Relaxation rate of a birth–death process with pairwise autocatalysis

A count n = 0, 1, 2, … rises by one at rate b(n) = 16 + n(n − 1) (inflow + pairwise autocatalysis) and falls by one at rate d(n) = 0.2n(n − 1)(n − 2) + 0.5n(n + 2) (three-body loss + recombination with an excess partner). Bound the generator's gap Δ, with no cut-off on n.

Bounds are rounded outwards (lower ones down, upper ones up), and the constant B in Hardy's inequality is rounded up. Percentages come from the printed bounds.

For any observable f, the differences f(n+1) − f(n) decay under a tridiagonal matrix whose row n is −d(n), a(n) = b(n) + d(n+1), −b(n+1). Constants drop out, so its lowest level is Δ. A positive trial vector with successive ratios v(n) gives Chen's Barta-type bound Δ ≥ inf κ(n), κ = a(n) − d(n)/v(n−1) − b(n+1)v(n).
With v = 1, κ = 0.6n² − 1.6n + 1.5, and runs 1.5, 0.5, 0.7, 2.1, 4.7, 8.5, …. Its least value is at n = 1, so Δ ≥ 1/2.

From π(n+1)/π(n) = b(n)/d(n+1), the equilibrium π runs 0.0018, 0.0193, 0.0773, 0.1599, 0.2094, 0.1987, 0.1490, 0.0933, 0.0505, 0.0242, 0.0104, 0.0041, …, with median 5. Hardy's inequality gives Δ ≥ 1/(4B), where B is the largest product of a tail's probability and the resistance Σ1/(πb) between it and the median. From the unrounded π, the largest on each side are 0.258 × 0.455 for n ≤ 3 and 0.185 × 0.286 for n ≥ 7. So Δ ≥ 1/(4 × 0.118) ≥ 2.11.

To force κ ≥ x, take p(n) = b(n+1)v(n) from the pivots p(n) = a(n) − x − b(n)d(n)/p(n−1):
n | b | d | a | p at x = 7, rounded down | at 7.1, up
0 | 16 | 0 | 17.5 | 10.5 | 10.4
1 | 16 | 1.5 | 20 | 10.71 | 10.6
2 | 18 | 4 | 26.7 | 12.97 | 12.81
3 | 22 | 8.7 | 38.8 | 17.04 | 16.76
4 | 28 | 16.8 | 57.5 | 22.89 | 22.34
5 | 36 | 29.5 | 84 | 30.6 | 29.37
6 | 46 | 48 | 119.5 | 40.34 | 37.23
7 | 58 | 73.5 | 165.2 | 52.52 | 43.6
8 | 72 | 107.2 | 222.3 | 68.33 | 38.18
9 | 88 | 150.3 | 292 | 91.43 | −61.52
10 | 106 | 204 | 375.5 | 131.9 | –
11 | 126 | 269.5 | 474 | – | –
As p(10) ≥ b(11), continue with v = 1. Then κ(11 + j) − 7 ≥ 0.6j² + 11.6j + 49.5 ≥ 0, so Δ ≥ 7. The pivot −61.52 shows that a finite block has a level at or below 7.1, so Δ ≤ 7.1.

The same two tests, with x optimized:
pivots kept | tail v | Δ ≥ | Δ ≤ | width over the best upper bound | seconds
2 | 1 | 0.581 | 13.7 | 187% | 0.04
5 | 1 | 3.09 | 8.79 | 81% | 0.04
7 | 1 | 5.97 | 7.60 | 23% | 0.04
9 | 1 | 6.88 | 7.16 | 4.0% | 0.04
11 | 1 | 7.007 | 7.042 | 0.50% | 0.04
14 | 1 | 7.02030 | 7.02127 | 0.014% | 0.04
16 | 1 | 7.02055 | 7.02063 | 0.0011% | 0.04

So 7.02055 ≤ Δ ≤ 7.02063, a width of 0.0011% of the upper bound. Hardy reaches 30% of that bound, and v = 1 reaches 7.1%. The test function n has ⟨b⟩/Var n ≈ 38.3/3.77, about 1.45 times that bound (uncertified).